The best order of 6 unequal ions in a linear harmonic trap

6 classical particles move on the x axis: 4 of kind A (charge q = 1, trap energy 0.5x² − 0.5x), 1 of kind B (charge q = 3, trap energy 1.5x² + 0.3x) and 1 of kind C (charge q = 4, trap energy 2x² − 0.4x). A pair at distance r adds qq′/r. Find the order in the ground state, and enclose its energy E₀.

Bounds, including the cost of other orders, are rounded outwards (lower ones down, upper ones up), and the closest rival's energy down and its slack up. Percentages come from the printed bounds.

In a fixed order each pair energy is convex in x′ − x, so it lies above its tangent at trial positions, a constant force qq′/r². The particles then decouple. With G the net force on one from the others and the linear term, minimizing kx²/2 − Gx, where k = q, gives E ≥ E_trial − Σ (kx − G)²/(2k) for that whole order. Take BCAAAA at −1.83, −0.15, 0.99, 1.66, 2.36, 3.17. For each later particle, a row gives the distance, the pair energy and the force on that particle.
B₁ | 1.68, 7.14286, 4.252 | 2.82, 1.06383, 0.377 | 3.49, 0.8596, 0.246 | 4.19, 0.71599, 0.171 | 5, 0.6, 0.12
C₂ | 1.14, 3.50877, 3.078 | 1.81, 2.20994, 1.221 | 2.51, 1.59363, 0.635 | 3.32, 1.20482, 0.363
A₃ | 0.67, 1.49254, 2.228 | 1.37, 0.72993, 0.533 | 2.18, 0.45872, 0.21
A₄ | 0.7, 1.42857, 2.041 | 1.51, 0.66225, 0.439
A₅ | 0.81, 1.23457, 1.524
particle | G | kx | slack
B₁ | −5.466 | −5.49 | 9.6×10⁻⁵
C₂ | −0.645 | −0.6 | 0.00025
A₃ | 0.984 | 0.99 | 1.8×10⁻⁵
A₄ | 1.715 | 1.66 | 0.0015
A₅ | 2.356 | 2.36 | 8.0×10⁻⁶
A₆ | 3.156 | 3.17 | 9.8×10⁻⁵
The rows' pair energies sum to 10.38228 + 8.51716 + 2.68119 + 2.09082 + 1.23457, and the trap adds 10.16645. The minimum for BCAAAA is therefore in [35.0704, 35.0725].

trial for BCAAAA | lower | upper | gap/E₀
equal spacing 1 from −1.5, matched to the equilibrium | 7 | 39 | 91%
equilibrium rounded to 0.1 | 34.87 | 35.12 | 0.71%
equilibrium rounded to 0.01 | 35.0704 | 35.0725 | 0.0060%
equilibrium rounded to 0.001 | 35.072260 | 35.072280 | 5.7×10⁻⁵%

The closest rival, BACAAA, taken at −1.87, −0.74, 0.37, 1.55, 2.28, 3.11, has the unbalanced forces 0.017, −0.025, 0.056, −0.018, 0.025, −0.026, so it can't go below its energy less its slack, 35.625 − 0.002 = 35.623. Certifying all 30 orders at their equilibria, in interval arithmetic, took 0.04 s. The table has the lowest 14 and the highest two.
rank | order | spacings | E, at least
1 | BCAAAA | 1.68, 1.14, 0.67, 0.70, 0.81 | 35.072277
2 | BACAAA | 1.13, 1.11, 1.18, 0.73, 0.82 | 35.625
3 | ABCAAA | 1.16, 1.57, 1.19, 0.74, 0.83 | 36.20
4 | CBAAAA | 1.53, 1.02, 0.67, 0.69, 0.81 | 36.50
5 | BAACAA | 1.08, 0.66, 1.05, 1.26, 0.86 | 36.56
6 | ABACAA | 1.15, 1.05, 1.09, 1.27, 0.87 | 37.02
7 | CABAAA | 1.16, 0.94, 1.04, 0.72, 0.82 | 37.31
8 | ACBAAA | 1.32, 1.49, 1.06, 0.73, 0.82 | 37.36
9 | AABCAA | 0.79, 0.99, 1.52, 1.28, 0.87 | 37.79
10 | BAAACA | 1.07, 0.63, 0.61, 1.02, 1.45 | 37.86
11 | ABAACA | 1.14, 1.01, 0.64, 1.04, 1.46 | 38.26
12 | ACABAA | 1.32, 1.11, 0.94, 1.13, 0.86 | 38.34
13 | CAABAA | 1.13, 0.63, 0.89, 1.11, 0.85 | 38.40
14 | AACBAA | 0.81, 1.14, 1.47, 1.15, 0.86 | 38.73
29 | AAAABC | 0.76, 0.64, 0.60, 0.87, 1.52 | 42.41
30 | AAAACB | 0.76, 0.65, 0.62, 1.00, 1.52 | 43.00
The first equilibrium's energy is at most 35.072278. So 35.072277 ≤ E₀ ≤ 35.072278, and the ground state is BCAAAA. Any other order costs at least 0.55 more, about 1.6% of E₀.